Two-electron density-matrix bounds for quartet FCrO, (9e, 8o)

The model geometry, chosen for the quartet, is Cs, with these bond lengths in Å: Cr–O 1.57; Cr–F 1.74. Angle: F–Cr–O 136°. H is the Coulomb Hamiltonian of 9 electrons in the 8 natural orbitals of a ⁴A″ CASSCF/cc-pVDZ solution, with 16 inner orbitals (13 a′, 3 a″) kept full. This finite model is defined by its integrals in double precision, and its lower bounds say nothing about the continuum.

Orbitals (Cs labels; main atomic weights):
1 (a′): π(Cr–O); O 2p 85%, Cr 3d 13%
2 (a′): σ(Cr–O); O 2p 72%, Cr 3d 26%
3 (a″): π(Cr–O); O 2p 73%, Cr 3d 26%
4 (a′): mixed; Cr 3d 70%, Cr 4s 14%
5 (a′), 6 (a″): Cr 3d
7 (a″): π*(Cr–O); Cr 3d 68%, O 2p 26%
8 (a′): σ*(Cr–O); Cr 3d 64%, O 2p 25%

The determinant Φ with occupations |22211100⟩ and unpaired spins up lies at −1217.5866 hartree. E is H's lowest quartet eigenvalue, in millihartree (mEh) from there, and −E will be called the correlation energy. How closely does each positivity condition bound E, and what does it forbid?

Energy bounds are rounded outwards (lower ones down, upper ones up). The gaps and percentages that follow come from the printed numbers, and are rounded down where marked ≥.

⟨H⟩ is linear in the one- and two-electron density matrices (the moments), so its minimum under conditions that every state obeys is a lower bound, here certified in interval arithmetic. The minimizing moments are called the optimum. With annihilators a, occupations n = a†a and their total N, ⟨B†B⟩ ≥ 0 for any linear combination B of monomials aa (D), a†a† (Q) or a†a (G). For aaa (T1) or a†aa (T2), the three-electron terms cancel in ⟨B†B + BB†⟩ ≥ 0. With S_z = S = 3/2, the sum rules are ⟨X(N↑ − 6)⟩ = ⟨X(N↓ − 3)⟩ = ⟨XS₊⟩ = 0 for X = 1 or a†a. They fix 15 ↑↑, 18 ↑↓ and 3 ↓↓ electron pairs, and 1, 10 and 10 hole pairs. The 1,524 distinct moments fill blocks of these sizes.
operators | A′ | A″
D, Q, ΔS_z = 0 | 34 | 30
D, Q, ΔS_z = ±1 | 13 | 15
G, ΔS_z = 0 | 68 | 60
G, ΔS_z = ±1 | 34 | 30
T1, ΔS_z = ±1/2 | 110 | 114
T1, ΔS_z = ±3/2 | 25 | 31
T2, ΔS_z = ±1/2 | 370 | 366
T2, ΔS_z = ±3/2 | 110 | 114

H couples Φ by V = 301 mEh to a function with occupations |21111111⟩ that lies Δ = 1260 above it, so those two alone reach about Δ/2 − √(V² + Δ²/4) = −68. Full CI (680 ⁴A″ functions) gives a state Ψ with the leading weights |22211100⟩ 0.870, |21111111⟩ 0.034, |22011120⟩ 0.022, |22111110⟩ 0.019, |20211102⟩ 0.017, |21211101⟩ 0.013 and occupations 1.982, 1.900, 1.883, 1.017, 1.000, 0.999, 0.118, 0.100. Ψ proves E ≤ −142.78 and is numerically exact, so a lower bound's gap to that is its own slack. Among cheaper upper bounds, CISD (159 functions) gives −124.2, CISDT (449 functions) gives −141.21 and CISDTQ (642 functions) gives −142.10, with excitations counted by orbital occupations.

In the ladder, Pauli caps each spin orbital at one electron. An eigenvalue is the least value of a condition's mean square over B with coefficients of norm 1, and the last column has those below −10⁻⁵ of the next two conditions, at each optimum.
conditions | E ≥ | gap | gap over −E | seconds | eigenvalues
D | −6381 | 6238.22 | 4369% | 1.8 | Q −3.0, G −15
D+Pauli | −6089 | 5946.22 | 4165% | 2.0 | Q −1.0, G −6.5
DQ | −821 | 678.22 | 475% | 2.1 | G −1.2, T1 −0.43
DG | −155.65 | 12.87 | 9.0% | 3.1 | Q −0.049, T1 −0.044
DQG | −151.36 | 8.58 | 6.0% | 3.4 | T1 −0.0039, T2 −0.0082
DQG+T1 | −149.72 | 6.94 | 4.9% | 6.5 | T2 −0.0051
DQG+T2 | −144.96 | 2.18 | 1.5% | 34 | T1 −0.00005
DQG+T1+T2 | −144.96 | 2.18 | 1.5% | 43 | –

D alone lets orbital 3 [π(Cr–O)] hold 3.09 electrons, and Pauli closes 4.7% of the D gap.

The D+Pauli optimum violates Q, for example on orbitals 5, 6 [Cr 3d]. For B = a†₅↑a†₆↑, B†B = (1−n₅↑)(1−n₆↑) = 1 − n₅↑ − n₆↑ + n₅↑n₆↑ has the mean 0.001 in Ψ, but −0.928 in that optimum. In all, Q closes 89% of the D+Pauli gap. Imposing this inequality alone gives E ≥ −5924, or 3.1% of the gain from Q. All of Q on these 2 orbitals gives E ≥ −5884, or 3.9% of that gain.

The DQ optimum violates G, for example on orbitals 1 [π(Cr–O)] and 5 [Cr 3d]. For B = a†₁↑a₅↓, B†B = (1−n₁↑)n₅↓ = n₅↓ − n₁↑n₅↓ has the rounded mean 0.000 in Ψ, but −0.205 in that optimum. In all, G closes 99% of the DQ gap. Imposing this inequality alone gains next to nothing. All of G on these 2 orbitals gains next to nothing.

The DG optimum violates Q, for example on orbitals 1 [π(Cr–O)] and 4 [mixed]. Take B₁ = a†₁↑a†₁↓ and B₂ = a†₁↓a†₄↑.
rounded mean of | Ψ | DG
B₁†B₁ = (1−n₁↑)(1−n₁↓) = 1 − n₁↑ − n₁↓ + n₁↑n₁↓ | 0.000 | −0.004
B₂†B₂ = (1−n₁↓)(1−n₄↑) = 1 − n₁↓ − n₄↑ + n₁↓n₄↑ | 0.000 | −0.004
B₁†B₂ = (1 − n₁↓)a†₄↑a₁↑ | 0.000 | 0.011
The last column's −0.004 for B₁ is already impossible, and the cross term makes it worse. For B = B₁ − B₂, ⟨B†B⟩ = −0.004 − 0.004 − 2×0.011 = −0.030, against 0.000 in Ψ. In all, Q closes 33% of the DG gap. Imposing this 2×2 block alone gives E ≥ −155.13, or 12% of the gain from Q. All of Q on these 2 orbitals gives E ≥ −155.00, or 15% of that gain.

The DQG optimum violates T1, for example on orbitals 6 [Cr 3d] and 8 [σ*(Cr–O)]. For B = a₈↑a₆↓a₆↑ (braces are anticommutators), {B†, B} = n₆↑n₆↓n₈↑ + (1−n₆↑)(1−n₆↓)(1−n₈↑) = 1 − n₆↑ − n₆↓ − n₈↑ + n₆↑n₆↓ + n₆↑n₈↑ + n₆↓n₈↑ has the mean 0.0005 in Ψ, but −0.0011 in that optimum. In all, T1 closes 19% of the DQG gap. Imposing this inequality alone gains next to nothing. All of T1 on these 2 orbitals gains next to nothing.

The DQG optimum violates T2, for example on orbitals 2 [σ(Cr–O)], 3 [π(Cr–O)], 7 [π*(Cr–O)] and 8 [σ*(Cr–O)]. Take B₁ = a†₇↑a₂↓a₂↑, B₂ = a†₃↑a₂↓a₂↑ and B₃ = a†₇↑a₈↓a₂↑.
rounded mean of | Ψ | DQG
{B₁†, B₁} = n₂↑n₂↓(1−n₇↑) + (1−n₂↑)(1−n₂↓)n₇↑ = n₇↑ + n₂↑n₂↓ − n₂↑n₇↑ − n₂↓n₇↑ | 0.8767 | 0.8611
{B₂†, B₂} = n₂↑n₂↓(1−n₃↑) + (1−n₂↑)(1−n₂↓)n₃↑ | 0.0562 | 0.0701
{B₃†, B₃} = n₂↑(1−n₇↑)n₈↓ + (1−n₂↑)n₇↑(1−n₈↓) | 0.0177 | 0.0124
{B₁†, B₂} = −[n₂↑n₂↓ − (1−n₂↑)(1−n₂↓)]a†₃↑a₇↑ = (1 − n₂↑ − n₂↓)a†₃↑a₇↑ | −0.0976 | −0.1066
{B₁†, B₃} = [n₂↑(1−n₇↑) − (1−n₂↑)n₇↑]a†₂↓a₈↓ = (n₂↑ − n₇↑)a†₂↓a₈↓ | −0.0278 | −0.0313
{B₂†, B₃} = [n₂↑ + (1−n₂↑)]a†₂↓a†₇↑a₈↓a₃↑ = a†₂↓a†₇↑a₈↓a₃↑ | −0.0228 | −0.0245
For B = B₁ + 4B₂ + 8B₃, the last column gives ⟨B†B + BB†⟩ = 0.8611 + 16×0.0701 + 64×0.0124 − 8×0.1066 − 16×0.0313 − 64×0.0245 = −0.1453, against 0.2239 in Ψ. In all, T2 closes 75% of the DQG gap. Imposing this 3×3 block alone gives E ≥ −151.34, or 0.3% of the gain from T2. All of T2 on these 4 orbitals gives E ≥ −151.08, or 4.4% of that gain.

T2 closes 69% of the DQG+T1 gap. Its eigenvalue −0.0051 at that optimum belongs to B = 0.39 n₈↑a₂↑ + 0.37 a†₇↑a₈↑a₃↑ + 0.24 a†₇↓a₈↑a₃↓ − 0.23 n₃↑a₂↑ − 0.21 n₈↓a₈↑ + …

The optima's moments, here and above, are uncertified. In this selection, n with no arrow counts both spins, and S is an orbital's spin.
rounded mean of | Ψ | DQG+T1+T2 | DQG+T1 | DQG | DQ
n₁ | 1.982 | 1.980 | 1.978 | 1.978 | 1.393
n₂ | 1.900 | 1.891 | 1.886 | 1.883 | 1.425
n₃ | 1.883 | 1.880 | 1.869 | 1.865 | 1.457
n₄ | 1.017 | 1.018 | 1.017 | 1.015 | 1.193
n₅ | 1.000 | 1.000 | 0.999 | 1.000 | 1.014
n₆ | 0.999 | 0.999 | 0.999 | 0.999 | 1.004
n₇ | 0.118 | 0.122 | 0.136 | 0.141 | 0.878
n₈ | 0.100 | 0.110 | 0.115 | 0.119 | 0.636
a†₇↑a†₇↓a₃↓a₃↑ | −0.140 | −0.139 | −0.154 | −0.159 | −0.106
a†₈↑a†₈↓a₂↓a₂↑ | −0.124 | −0.129 | −0.138 | −0.142 | −0.217
a†₇↑a†₇↓a₂↓a₂↑ | −0.014 | −0.013 | −0.012 | −0.014 | 0.002
S₅·S₆ | 0.249 | 0.249 | 0.249 | 0.249 | 0.149
S₄·S₆ | 0.245 | 0.244 | 0.244 | 0.244 | 0.073

So −144.96 ≤ E ≤ −142.78. CISD provably holds at least 124.2/151.36 ≥ 82.0% of the correlation energy by DQG, and 124.2/144.96 ≥ 85.6% by DQG+T1+T2.